Order of two Bloch levels at K in a hexagonal lattice with plane group p6mm

A particle in the infinite continuum has H = −∇² + V, with

V = 0.4 C₁ − 0.3 C₂
C₁ = cos(2x − y) + cos(x − 2y) + cos(x + y)
C₂ = cos 2x + cos 2y + cos(2x − 2y)

The coordinates are the phases bᵢ·r of the cell's reciprocal basis, so ∇² = ∂x² + ∂x∂y + ∂y², with energies in units of ħ²b₁²/2m. Reciprocal vectors G = (h, j) have integer entries, and |G|² = h² + hj + j².

At Bloch vectors ±k, with k = (1/3, 1/3), sector A is even under (x, y) → (−x, −x + y), and odd under (−x + y, y). Sector B is even under (x, x − y), and odd under (−x, −x + y). Bound their lowest levels, E_A and E_B, and Δ = E_B − E_A.

Bounds are rounded outwards (lower ones down, upper ones up), and each term in a sum's upper bound is rounded up. Percentages, and bounds on Δ for this V, come from the printed numbers.

Term by term V ≥ −(0.4×3 + 0.3×3) = −2.1, and subdividing the cell proves V ≥ v = −1.31.

Sector A has symmetrized waves of kinetic energy 1/3, 4/3, 7/3, …, of which six are needed.

function | kinetic energy t | mean square
f₁ = sin(2x/3 − y/3) − sin(x/3 − 2y/3) − sin(x/3 + y/3) | 1/3 | 3/2
f₂ = sin(4x/3 − 2y/3) − sin(2x/3 − 4y/3) − sin(2x/3 + 2y/3) | 4/3 | 3/2
f₃ = sin(5x/3 − 4y/3) + sin(5x/3 − y/3) − sin(4x/3 − 5y/3) − sin(4x/3 + y/3) − sin(x/3 − 5y/3) − sin(x/3 + 4y/3) | 7/3 | 3
f₄ = sin(7x/3 − 5y/3) + sin(7x/3 − 2y/3) − sin(5x/3 − 7y/3) − sin(5x/3 + 2y/3) − sin(2x/3 − 7y/3) − sin(2x/3 + 5y/3) | 13/3 | 3
f₅ = sin(8x/3 − 4y/3) − sin(4x/3 − 8y/3) − sin(4x/3 + 4y/3) | 16/3 | 3/2
f₆ = sin(8x/3 − 7y/3) + sin(8x/3 − y/3) − sin(7x/3 − 8y/3) − sin(7x/3 + y/3) − sin(x/3 − 8y/3) − sin(x/3 + 7y/3) | 19/3 | 3

C₁f₁ = −(1/2) f₂ + (1/2) f₃ − (1/2) f₄ + (1/2) f₅
C₂f₁ = (1/2) f₃ − (1/2) f₄ + (1/2) f₆
Vf₁ = −0.2 f₂ + 0.05 f₃ − 0.05 f₄ + 0.2 f₅ − 0.15 f₆

So f₁ has energy θ = 1/3, and squared couplings (after normalization) w₂ = 0.2² = 0.04, w₃ = 0.05²×2 = 0.005, w₄ = 0.05²×2 = 0.005, w₅ = 0.2² = 0.04 and w₆ = 0.15²×2 = 0.045. W = V − v is nonnegative with mean 1.31 in f₁, so Cauchy–Schwarz gives W ≥ |Wf₁⟩⟨Wf₁|/⟨f₁, Wf₁⟩ (Aronszajn). This rank-one term lifts the lowest level of −∇² + v from −293/300 to at least E, for any E between that and the next level, 7/300, at which Σ w/(t + v − E) ≤ 1.31²/(E + 293/300) − 1.31. At E = −0.06 the left side is 0.04/(1/12) + 0.005/(13/12) + 0.005/(37/12) + 0.04/(49/12) + 0.045/(61/12) ≤ 0.480 + 0.005 + 0.002 + 0.010 + 0.009 = 0.506 and the right is at least 0.562, so E_A ≥ −0.06. V averages −0.3 in f₂, so f₁ + u f₂ has energy (1/3 − 0.4 u + (31/30) u²)/(1 + u²), and u = 0.27 gives E_A ≤ 0.29.

Sector B starts at t = 1/3, 4/3, 7/3, …, of which eleven are needed.

function | t | mean square
g₁ = sin(2x/3 − y/3) + sin(x/3 + y/3) | 1/3 | 1
g₂ = sin(4x/3 − 2y/3) + sin(2x/3 + 2y/3) | 4/3 | 1
g₃ = sin(5x/3 − y/3) + sin(4x/3 + y/3) | 7/3 | 1
g₄ = sin(5x/3 − 4y/3) + sin(x/3 + 4y/3) | 7/3 | 1
g₅ = sin(4x/3 − 5y/3) − sin(x/3 − 5y/3) | 7/3 | 1
g₆ = sin(7x/3 − 2y/3) + sin(5x/3 + 2y/3) | 13/3 | 1
g₇ = sin(7x/3 − 5y/3) + sin(2x/3 + 5y/3) | 13/3 | 1
g₈ = sin(5x/3 − 7y/3) − sin(2x/3 − 7y/3) | 13/3 | 1
g₉ = sin(8x/3 − 4y/3) + sin(4x/3 + 4y/3) | 16/3 | 1
g₁₀ = sin(8x/3 − y/3) + sin(7x/3 + y/3) | 19/3 | 1
g₁₁ = sin(8x/3 − 7y/3) + sin(x/3 + 7y/3) | 19/3 | 1

C₁g₁ = −(1/2) g₂ − (1/2) g₄ + (1/2) g₅ + (1/2) g₆ + (1/2) g₈ + (1/2) g₉
C₂g₁ = −(1/2) g₃ − (1/2) g₅ + (1/2) g₇ − (1/2) g₈ + (1/2) g₁₀ + (1/2) g₁₁
Vg₁ = −0.2 g₂ + 0.15 g₃ − 0.2 g₄ + 0.35 g₅ + 0.2 g₆ − 0.15 g₇ + 0.35 g₈ + 0.2 g₉ − 0.15 g₁₀ − 0.15 g₁₁

Here θ = 1/3, and w₂ = 0.2² = 0.04, w₃ = 0.15² = 0.0225, w₄ = 0.2² = 0.04, w₅ = 0.35² = 0.1225, w₆ = 0.2² = 0.04, w₇ = 0.15² = 0.0225, w₈ = 0.35² = 0.1225, w₉ = 0.2² = 0.04, w₁₀ = 0.15² = 0.0225 and w₁₁ = 0.15² = 0.0225. Now W has mean 1.31, and E = −0.09 lies between −293/300 and 7/300. The sum is 0.04/(17/150) + 0.185/(167/150) + 0.185/(467/150) + 0.04/(617/150) + 0.045/(767/150) ≤ 0.353 + 0.167 + 0.060 + 0.010 + 0.009 = 0.599, against 1.31²/(133/150) − 1.31 ≥ 0.625, so E_B ≥ −0.09. V averages 0 in g₅, so g₁ + u g₅ has energy (1/3 + 0.7 u + (7/3) u²)/(1 + u²), and u = −0.17 gives E_B ≤ 0.28.

So far −0.38 ≤ Δ ≤ 0.34, which leaves the order open. Now let P project on a sector's n functions of least kinetic energy, listed above or not. Ritz's upper bound ignores the rest. Schur's lower bound keeps the couplings to them, but lowers V to −1.31 among them. Aronszajn's lowers W = V + 1.31 ≥ 0 to WP(PWP)⁻¹PW, and also bounds the second level, which Temple's inequality needs.

sector | n | Ritz (upper) | Schur | Aronszajn | Temple | (upper − best lower)/splitting | time
A | 1 | 0.34 | −0.08 | −0.06 | −1.43 | 488% | 3 ms
A | 3 | 0.281 | 0.241 | 0.243 | 0.049 | 46% | 2 ms
A | 7 | 0.25146 | 0.25068 | 0.25072 | 0.24248 | 0.90% | 2 ms
A | 16 | 0.25078397 | 0.25078335 | 0.25078336 | 0.25076519 | 0.00074% | 2 ms
B | 1 | 0.34 | −0.15 | −0.09 | no bound | 525% | 2 ms
B | 5 | 0.226 | 0.145 | 0.153 | 0.001 | 89% | 2 ms
B | 12 | 0.1707 | 0.1685 | 0.1686 | 0.1555 | 2.6% | 3 ms
B | 29 | 0.168848 | 0.168830 | 0.168831 | 0.168609 | 0.021% | 3 ms
B | 64 | 0.16883197 | 0.16883196 | 0.16883196 | 0.16883190 | 1.2×10⁻⁵% | 5 ms

Hence −0.08195201 ≤ Δ ≤ −0.08195139, and B is lower. Among all the levels at this k (uncertified), E_A is band 3 and E_B is shared by bands 1 and 2.

First-order perturbation theory gives Δ = 0, missing the splitting. Second order gives 1/3 − 0.04/1 − 0.005/2 − 0.005/4 − 0.04/5 − 0.045/6 ≈ 0.274 for A, which is provably too high, by about 28% of |Δ|. For B it gives 1/3 − 0.04/1 − 0.185/2 − 0.185/4 − 0.04/5 − 0.045/6 ≈ 0.139, which is provably too low, by about 36% of |Δ|.

With λV in place of V, the two unrounded second-order sums predict Δ ≈ −0.135 λ².

λ | predicted | certified Δ
−1 | −0.135 | [−0.176, −0.175]
0.25 | −0.00844 | [−0.00762, −0.00761]
0.5 | −0.0338 | [−0.0272, −0.0271]
1 | −0.135 | [−0.0820, −0.0819]
2 | −0.540 | [−0.139, −0.138]
4 | −2.16 | [−0.0709, −0.0708]